Contact forces on a line: energy bounds for AABB and AAABB with masses 1 : 4

Particles on a continuous line, at zero total momentum, have H = Σpᵢ²/2mᵢ − Σgᵢⱼ δ(xᵢ − xⱼ), with ħ = 1, masses m_A = 1 and m_B = 4, and couplings g_AA = −1, g_AB = 1 and g_BB = 1. Like particles are bosons. Bound the bottom E of the spectrum of AABB and AAABB, and test its stability.

Bounds given as decimals are rounded outwards (lower ones down, upper ones up), and decimal values of ε down. Percentages come from the printed numbers.

Pairs. If the kinetic energy is shared out as Σaᵢⱼpᵢⱼ², with pᵢⱼ conjugate to xᵢ − xⱼ, each attractive pair contributes at least −g²/4a. With μ the reduced mass, the naive a = 1/[2μ(N − 1)], for N particles, drops the pairs' overall motion, and Hall and Post's a = (mᵢ + mⱼ)/(2μΣm) does not. Their optimized version also mixes spectators' momenta into each pᵢⱼ (particles are numbered alphabetically). Percentages are gaps to the best upper bound, relative to its size.
For AABB, the attractive pairs AB and BB get a = (5/24, 1/12) and E ≥ 4 × (−6/5) − 3 = −39/5 (153%), or a = (5/16, 1/5) and E ≥ 4 × (−4/5) − 5/4 = −89/20 (44%). With p₁₃ = (p₁ − p₃)/2 − (53/148)p₂ − (47/148)p₄ and p₃₄ = (p₃ − p₄)/2, the shares can be a = (0.33946, 0.20480), rounded down, and E ≥ −4.167 (35%).
For AAABB, the attractive pairs AB and BB get a = (5/32, 1/16) and E ≥ 6 × (−8/5) − 4 = −68/5 (305%), or a = (25/88, 2/11) and E ≥ 6 × (−22/25) − 11/8 ≥ −6.655 (98%). With p₁₄ = (p₁ − p₄)/2 − (11/30)(p₂ + p₃) − (1/3)p₅ and p₄₅ = (p₄ − p₅)/2, the shares can be a = (0.33257, 0.19457), rounded down, and E ≥ −5.796 (72%).

Orderings. Cut space into the orderings of the particles, and split each contact's g into shares y and y′ for the two orderings that meet there. In one ordering, give the particles numbers u that step up by y from left to right. Completing the squares |∂ᵢΨ + 2mᵢuᵢΨ|², with Σmu shifted to 0, absorbs those shares and leaves the energy ε = −2[Σmu² − (Σmu)²/Σm], so E ≥ min ε. One choice is y = g/2. Another is Barta's, 2mᵢuᵢ = −∂ᵢ ln ψ for ψ = exp(−Σκᵢⱼ|xᵢ − xⱼ|) with κ = μg, and then ε is ψ's local energy. Mirror images are counted together.
For AABB, κ = −1/2 (AA), 4/5 (AB) and 2 (BB).
ordering | ε for y = g/2 | 2mu from ψ | its ε
AABB | −41/20 | −11/10, −21/10, −2/5, 18/5 | −89/20
ABAB | −29/5 | −11/10, −2, −1/2, 18/5 | −57/20
ABBA | −13/4 | −11/10, −2, 2, 11/10 | −2.210
BAAB | −5/4 | −18/5, 1/2, −1/2, 18/5 | −3.490
Halving is limited by ABAB, where u = (0, 1/2, 1, 3/2) and E ≥ −2[11 − 9²/10] = −29/5 (88%). Barta's choice is limited by AABB, and gives E ≥ −89/20 (44%).
For AAABB, κ = −1/2 (AA), 4/5 (AB) and 2 (BB).
ordering | ε for y = g/2 | 2mu from ψ | its ε
AAABB | −25/11 | −3/5, −8/5, −13/5, 2/5, 22/5 | −182/25
AABAB | −67/11 | −3/5, −8/5, −6/5, −1, 22/5 | −114/25
AABBA | −37/11 | −3/5, −8/5, −6/5, 14/5, 3/5 | −14/5
ABAAB | −25/11 | −3/5, −14/5, 0, −1, 22/5 | −102/25
ABABA | −8 | −3/5, −14/5, 0, 14/5, 3/5 | −58/25
BAAAB | −1 | −22/5, 1, 0, −1, 22/5 | −146/25
Halving is limited by ABABA, where u = (0, 1/2, 1, 3/2, 2) and E ≥ −2[15 − 11²/11] = −8 (138%). Barta's choice is limited by AAABB, and gives E ≥ −182/25 (117%).

Best shares. Maximizing min ε, with y + y′ ≥ g at each contact, is a convex problem, whose solution is rounded here. The last column compares its multipliers with the orderings' probabilities in the best one-term trial state, each rounded so that they add up to 1. For AABB:
ordering | y | ε | probability
AABB | −0.5, 0.77, 0.5 | −3.148 | 0.373 / 0.302
ABAB | 0.33, 0.23, 0.52 | −3.142 | 0.257 / 0.265
ABBA | 0.48, 0.5, 0.48 | −3.132 | 0.323 / 0.387
BAAB | 0.67, −0.5, 0.67 | −3.073 | 0.047 / 0.046
So E ≥ −3.148, and with six decimals in y, E ≥ −3.138 (1.8%, 0.06 s).
For AAABB:
ordering | y | ε | probability
AAABB | −0.43, −0.5, 0.85, 0.5 | −3.562 | 0.211 / 0.103
AABAB | −0.5, 0.44, 0.15, 0.61 | −3.625 | 0.151 / 0.116
AABBA | −0.5, 0.63, 0.5, 0.39 | −3.587 | 0.436 / 0.535
ABAAB | 0.1, 0.56, −0.5, 0.78 | −3.563 | 0.072 / 0.072
ABABA | 0.22, 0.37, 0.37, 0.22 | −3.583 | 0.120 / 0.166
BAAAB | 0.9, −0.5, −0.5, 0.9 | −3.560 | 0.010 / 0.008
So E ≥ −3.625, and with six decimals in y, E ≥ −3.585 (6.7%, 0.03 s).

Upper bounds. The state exp(−Σ c × gap between neighbours) is continuous if each rate c depends only on the two groups that the gap separates, and an ordering then has weight Π1/c, as does its mirror image.
For AABB, ψ has c = 11/10 (A|ABB), 18/5 (B|AAB), 16/5 (AA|BB) and 31/10 (AB|AB), and the weighted mean of its unrounded ε gives E ≤ −3.009. Rates (1.2, 3.5, 2.9, 3.3) give −3.064, and a sum of six such terms gives −3.082 (2.7 s).
For AAABB, ψ has c = 3/5 (A|AABB), 22/5 (B|AAAB), 11/5 (AA|ABB), 17/5 (AB|AAB) and 24/5 (BB|AAA), and the weighted mean of its ε gives E ≤ −3.192. Rates (0.89, 4.1, 2.3, 3.7, 4.2) give −3.344, and a sum of six such terms gives −3.361 (1.7 s).

Result. The same method bounds the fragments, whose energies are the break-up thresholds. For AABB, −3.138 ≤ E ≤ −3.082. The thresholds obey E(ABB) ≥ −2.339, E(BB) + E(AA) ≥ −1.000, E(AB) + E(AB) ≥ −0.800 and E(AAB) ≥ −0.601, so AABB is stable by at least 0.74. For AAABB, −3.585 ≤ E ≤ −3.361. The thresholds obey E(AABB) ≥ −3.138, E(ABB) + E(AA) ≥ −2.339, E(AAB) + E(AB) ≥ −1.001 and E(AAA) + E(BB) ≥ −1.000, and the rest are no lower than the last, so AAABB is stable by at least 0.22.